Exactly solvable pieces for the mixed-spin (1, 1/2) Heisenberg model on a bond-depleted body-centred cubic lattice, J = (−1, 1/4, 1/3, 3/4)

Spins 1 (A sites) and 1/2 (B sites) sit on an infinite body-centred cubic lattice with 1/8 of its bonds removed. Its 3D cell has four sites (A1, A2, B1, B2), and A2(1,0,0) is A2 shifted by (1,0,0) cells. Each cell's 14 bonds form four symmetry classes:
class 1, J₁ = −1: A1–A2, A1–A2(1,0,0), A1–A2(0,−1,0), A1–A2(1,−1,0) (making sheets)
class 2, J₂ = 1/4: B1–B2, B1–B2(0,−1,0) (making chains)
class 3, J₃ = 1/3: A1–B1(1,0,0), A1–B2(0,−1,−1), A2–B1(1,0,−1), A2–B2(−1,0,0) (making chains)
class 4, J₄ = 3/4: A1–B1, A1–B2(1,−1,−1), A2–B1(0,0,−1), A2–B2 (making chains)
H = Σ J Sᵢ·Sⱼ counts each bond once, with ħ = 1. Bound the ground-state energy per site, e.

Decimal bounds are rounded outwards (lower ones down, upper ones up). Gaps and percentages come from the printed numbers.

Let cₖ be the mean of ⟨S·S⟩ over class k. The classes have 1, 1/2, 1 and 1 bonds per site, so e = −c₁ + (1/8)c₂ + (1/3)c₃ + (3/4)c₄. An operator inequality on a small piece, averaged over its symmetry copies, constrains c₁, c₂, c₃ and c₄ in any state. Minimizing e under such constraints gives a lower bound. A piece's sites are numbered as listed, and a sum of spins shares its letter with its quantum number.

Single bonds allow −2 ≤ c₁ ≤ 1 for spins 1 and 1, −3/4 ≤ c₂ ≤ 1/4 for spins 1/2 and 1/2 and −1 ≤ c₃, c₄ ≤ 1/2 for spins 1/2 and 1, so e ≥ −209/96, with the optimum c = (1, −3/4, −1, −1).

Stars.
(a) On the three-arm star {B1, A1, A1(−1,0,0), A2(0,0,1)}, K = S₂+S₃+S₄ and T = S₁+K give S₁·K = (1/2)T(T+1) − (1/2)K(K+1) − 3/8, with minimum −2 at (K, T) = (3, 5/2) (next −3/2 at (2, 3/2), then −1 at (1, 1/2)). Its bonds 1–3 (class 3) and 1–2, 1–4 (class 4) give c₃ + 2c₄ ≥ −2, which the last optimum's −3 violates.
(b) On the three-arm star {B1, B2, A1, A2(0,0,1)}, K = S₂+S₃+S₄ and T = S₁+K give S₁·K = (1/2)T(T+1) − (1/2)K(K+1) − 3/8, with minimum −7/4 at (K, T) = (5/2, 2) (next −5/4 at (3/2, 1), then −3/4 at (1/2, 0)). Its bonds 1–2 (class 2) and 1–3, 1–4 (class 4) give c₂ + 2c₄ ≥ −7/4, which the last optimum's −11/4 violates.
(c) On the four-arm star {B1, A1, A1(−1,0,0), A2(0,0,1), A2(−1,0,1)}, K = S₂+S₃+S₄+S₅ and T = S₁+K give S₁·K = (1/2)T(T+1) − (1/2)K(K+1) − 3/8, with minimum −5/2 at (K, T) = (4, 7/2) (next −2 at (3, 5/2), then −3/2 at (2, 3/2)). Its bonds 1–3, 1–5 (class 3) and 1–2, 1–4 (class 4) give 2c₃ + 2c₄ ≥ −5/2, which the last optimum's −4 violates.
By c₁ ≤ 1, (a), (b) and (c), e = (−c₁) + (1/6)(c₃ + 2c₄) + (1/8)(c₂ + 2c₄) + (1/12)(2c₃ + 2c₄) ≥ −1 − 1/3 − 7/32 − 5/24 = −169/96, now at c = (1, −1/4, −1/2, −3/4).

Complete multipartite pieces.
(d) On the square {B1(1,0,0), B2(1,−1,−1), A1, A1(1,0,0)} (opposite corners first), K = S₁+S₂, L = S₃+S₄ and T = K+L give K·L = (1/2)T(T+1) − (1/2)L(L+1) − (1/2)K(K+1), with minimum −3 at (K, L, T) = (1, 2, 1) (next −2 at (1, 1, 0)). Its bonds 1–3, 2–4 (class 3) and 1–4, 2–3 (class 4) give 2c₃ + 2c₄ ≥ −3, which the last optimum's −5/2 satisfies.
They gain nothing, as c = (1, −1/4, −1/2, −3/4) still satisfies all 8 inequalities kept for these pieces. The others aren't listed here.

Trial states give upper bounds.
Put B1 and B2 down and A1 and A2 up in every cell. Then 0 of 4, 0 of 2, 4 of 4 and 4 of 4 bonds are antiparallel, so c = (1, 1/4, −1/2, −1/2) and e ≤ −145/96 < −1.5104.
On each antiparallel bond, with i up and j down, now apply exp(−2iθ SˣᵢSʸⱼ), and write s = sin θ, u = cos θ. These gates commute, and a partner of spin S shortens a site's mean spin by u^(2S). Summing 2S over a site's partners gives m = 4 (A1, A2) and 8 (B1, B2). With g = uᵐ⁻¹, a gated bond's ⟨S·S⟩ is multiplied by gᵢgⱼ + s(gᵢ + gⱼ), and any other's by u^(2S) for each partner that its ends don't share:
  c₁ = u⁸
  c₂ = (1/4)u¹⁶
  c₃ = −(1/2)u¹⁰ − (1/2)su³ − (1/2)su⁷
  c₄ = −(1/2)u¹⁰ − (1/2)su³ − (1/2)su⁷
At s = 0.08, c ≈ (0.974645, 0.237483, −0.562931, −0.562931) and e ≤ −1.5548.

Each row keeps the pieces above it, except in the last column. Gaps run from the exact fractions above to the −1.5548 of the gated state, relative to its magnitude.
pieces added | inequalities kept for these pieces (the strongest for each left side) | e ≥ | gap | e ≥ from these and single bonds
single bonds | 8 | −2.1771 | 40% | −2.1771
stars | 29 | −1.7605 | 13% | −1.7605
complete multipartite pieces | 8 | −1.7605 | 13% | −2.0105
The last column also rests on:
  for complete multipartite pieces, e = (−c₁) + (1/8)c₂ + (5/12)c₄ + (1/6)(2c₃ + 2c₄) ≥ −1 − 3/32 − 5/12 − 1/2 = −193/96
Of the inequalities kept in all rows together, 33 aren't printed above, as no bound in the table needs them.

So −1.7605 ≤ e ≤ −1.5548. The gated state leaves slack 0.0254 in c₁ ≤ 1, 0.3112 in (a), 0.8616 in (b) and 0.2483 in (c). Multiplied by 1, 1/6, 1/8 and 1/12, that is 12.3%, 25.2%, 52.4% and 10.1% of the gap of 0.2057. With e ≤ −1.5548, the inequalities above force c₁ ≥ 0.794; c₄ ≤ −0.170.

Varying J₂ alone also uses:
  2c₄ ≥ −3/2, from equal weights on the two-arm star {B1, A1, A2(0,0,1)}
  2c₂ + 2c₄ ≥ −2, from equal weights on the four-arm star {B1, B2, B2(0,−1,0), A1, A2(0,0,1)}
  2c₂ + 2c₃ ≥ −2, from equal weights on the four-arm star {B1, B2, B2(0,−1,0), A1(−1,0,0), A2(−1,0,1)}
  2c₂ + 2c₃ + 2c₄ ≥ −3, from equal weights on the six-arm star {B1, B2, B2(0,−1,0), A1, A1(−1,0,0), A2(0,0,1), A2(−1,0,1)}
The bound is then a broken line:
J₂ | optimal c | e ≥
0 to 3/2 | (1, −1/4, −1/2, −3/4) | −83/48 − (1/8)J₂
3/2 to 2 | (1, −1/2, −1/2, −1/2) | −37/24 − (1/4)J₂